The order of the low levels of two electrons on charges 5/2 and 3/4 at R = 3 bohr

Two electrons move in the continuum around fixed point charges: X(1) and X(2) are a distance R apart, where R = 3. In atomic units Ĥ = h₁ + h₂ + 1/r₁₂, with h = −∇²/2 − (5/2)/r_X(1) − (3/4)/r_X(2). Energies omit the Coulomb energy among the centres, (15/8)/3 = 0.625. The point group is C∞v, of whose rotations about the z axis only multiples of 45° are used to sort the states. Levels are numbered 1¹Σ⁺, 2¹Σ⁺, … in each sector. How much of their order can be proved?

Bounds are rounded outwards (lower ones down, upper ones up). Gaps come from the printed numbers.

The states of h below −0.26 are counted by the eigenvalues above 1 of its Birman–Schwinger kernel. Expanding that in 1300 Sturmians, with a bound on the rest, shows that eigenvalue number 31 is at most 0.953, so there are only 30: 10×σ + 6×π + 3×δ + φ. Gaussian orbitals |i⟩ approximate those, and 6×σ + 3×π + δ more allow for correlation. Bounds on their residuals prove h ≥ Σ eᵢ|i⟩⟨i| − 0.26(1 − P), where P projects on all 44. These are the main ones used below, with their radius about the centre of charge, their mean inverse distance from each kind of centre (which shows where they sit) and their e:

orbital | √⟨r²⟩ | ⟨1/r_X(1)⟩ | ⟨1/r_X(2)⟩ | e
1σ | 0.973 | 2.50 | 0.33 | −3.377
2σ | 2.10 | 0.55 | 0.71 | −1.206
1π | 2.18 | 0.64 | 0.32 | −1.013
3σ | 2.74 | 0.65 | 0.24 | −0.958
4σ | 2.9 | 0.46 | 0.67 | −0.747
2π | 3.7 | 0.33 | 0.36 | −0.582
5σ | 4.5 | 0.29 | 0.31 | −0.546

Without repulsion a configuration has its bare energy, the sum of its e. A state with an electron outside P is only known to lie above −3.377 − 0.26 = −3.637, a ceiling on every bound from these orbitals. Bazley's projection restores part of the repulsion: by Cauchy–Schwarz, 1/r₁₂ is at least the operator that is (Q r₁₂ Q)⁻¹ on a set Q of configurations and 0 elsewhere, so that replacement lowers every level. Here Q holds all 1936 products, and the true Ĥ in the same space gives upper bounds (18 s). Each gap is relative to the level's distance below the one-electron ion at −3.375.

level | leading configuration (uncertified) | its bare energy | lower | upper | gap
1¹Σ⁺ | (1σ)² 95% | −3.377 − 3.377 = −6.754 | −5.418 | −5.337 | 4.1%
1³Σ⁺ | 1σ 2σ 91% | −3.377 − 1.206 = −4.583 | −4.158 | −4.154 | 0.51%
2¹Σ⁺ | 1σ 2σ 85% | −3.377 − 1.206 = −4.583 | −4.133 | −4.123 | 1.3%
1³Π | 1σ 1π 84% | −3.377 − 1.013 = −4.390 | −3.892 | −3.887 | 0.98%
2³Σ⁺ | 1σ 3σ 84% | −3.377 − 0.958 = −4.335 | −3.879 | −3.873 | 1.2%
1¹Π | 1σ 1π 76% | −3.377 − 1.013 = −4.390 | −3.869 | −3.860 | 1.9%
3¹Σ⁺ | 1σ 3σ 73% | −3.377 − 0.958 = −4.335 | −3.839 | −3.827 | 2.7%
3³Σ⁺ | 1σ 4σ 71% | −3.377 − 0.747 = −4.124 | −3.743 | −3.734 | 2.5%
4¹Σ⁺ | 1σ 4σ 61% | −3.377 − 0.747 = −4.124 | −3.720 | −3.708 | 3.6%
4³Σ⁺ | 1σ 5σ 81% | −3.377 − 0.546 = −3.923 | −3.685 | −3.679 | 2.0%
5¹Σ⁺ | 1σ 5σ 74% | −3.377 − 0.546 = −3.923 | −3.680 | −3.674 | 2.0%
2³Π | 1σ 2π 73% | −3.377 − 0.582 = −3.959 | −3.673 | −3.666 | 2.4%
2¹Π | 1σ 2π 67% | −3.377 − 0.582 = −3.959 | −3.668 | −3.661 | 2.4%

The same calculation puts every other level at −3.637 or above, so exactly 5·1 + 2·2 + 4·3 + 2·6 = 33 states lie lower, counting each level's spin and spatial degeneracy. The proved order is 1¹Σ⁺ < 1³Σ⁺ < 2¹Σ⁺ < 1³Π < 2³Σ⁺ < 1¹Π < 3¹Σ⁺ < 3³Σ⁺ < 4¹Σ⁺ < {4³Σ⁺, 5¹Σ⁺} < {2³Π, 2¹Π}, with overlapping enclosures in braces. Repulsion puts 2³Σ⁺ below 1¹Π, although 1σ 3σ starts 0.055 above 1σ 1π.

Separate Temple–Lehmann bounds with correlated Gaussians narrow 1¹Σ⁺ to [−5.34383908, −5.34383330], 1³Σ⁺ to [−4.1544130, −4.1543561], 2¹Σ⁺ to [−4.12473, −4.12459] and 1³Π to [−3.887741, −3.887562].

Where one configuration makes up at least half of both a triplet and a singlet of the same symmetry, the best of these enclosures test Hund's rule. The means are those of the pure configuration in each spin:

configuration | levels | ⟨r₁₂⟩ | ⟨1/r₁₂⟩ | singlet − triplet | lower level
1σ 2σ | 1³Σ⁺, 2¹Σ⁺ | 2.48, 2.41 | 0.479, 0.549 | [0.0296261, 0.0298230] | triplet
1σ 1π | 1³Π, 1¹Π | 2.11, 1.99 | 0.574, 0.662 | [0.018562, 0.027741] | triplet
1σ 3σ | 2³Σ⁺, 3¹Σ⁺ | 2.31, 2.24 | 0.519, 0.624 | [0.034, 0.052] | triplet
1σ 4σ | 3³Σ⁺, 4¹Σ⁺ | 3.13, 3.09 | 0.410, 0.465 | [0.014, 0.035] | triplet
1σ 5σ | 4³Σ⁺, 5¹Σ⁺ | 4.43, 4.43 | 0.274, 0.288 | [−0.001, 0.011] | undecided
1σ 2π | 2³Π, 2¹Π | 3.72, 3.71 | 0.324, 0.336 | [−0.002, 0.012] | undecided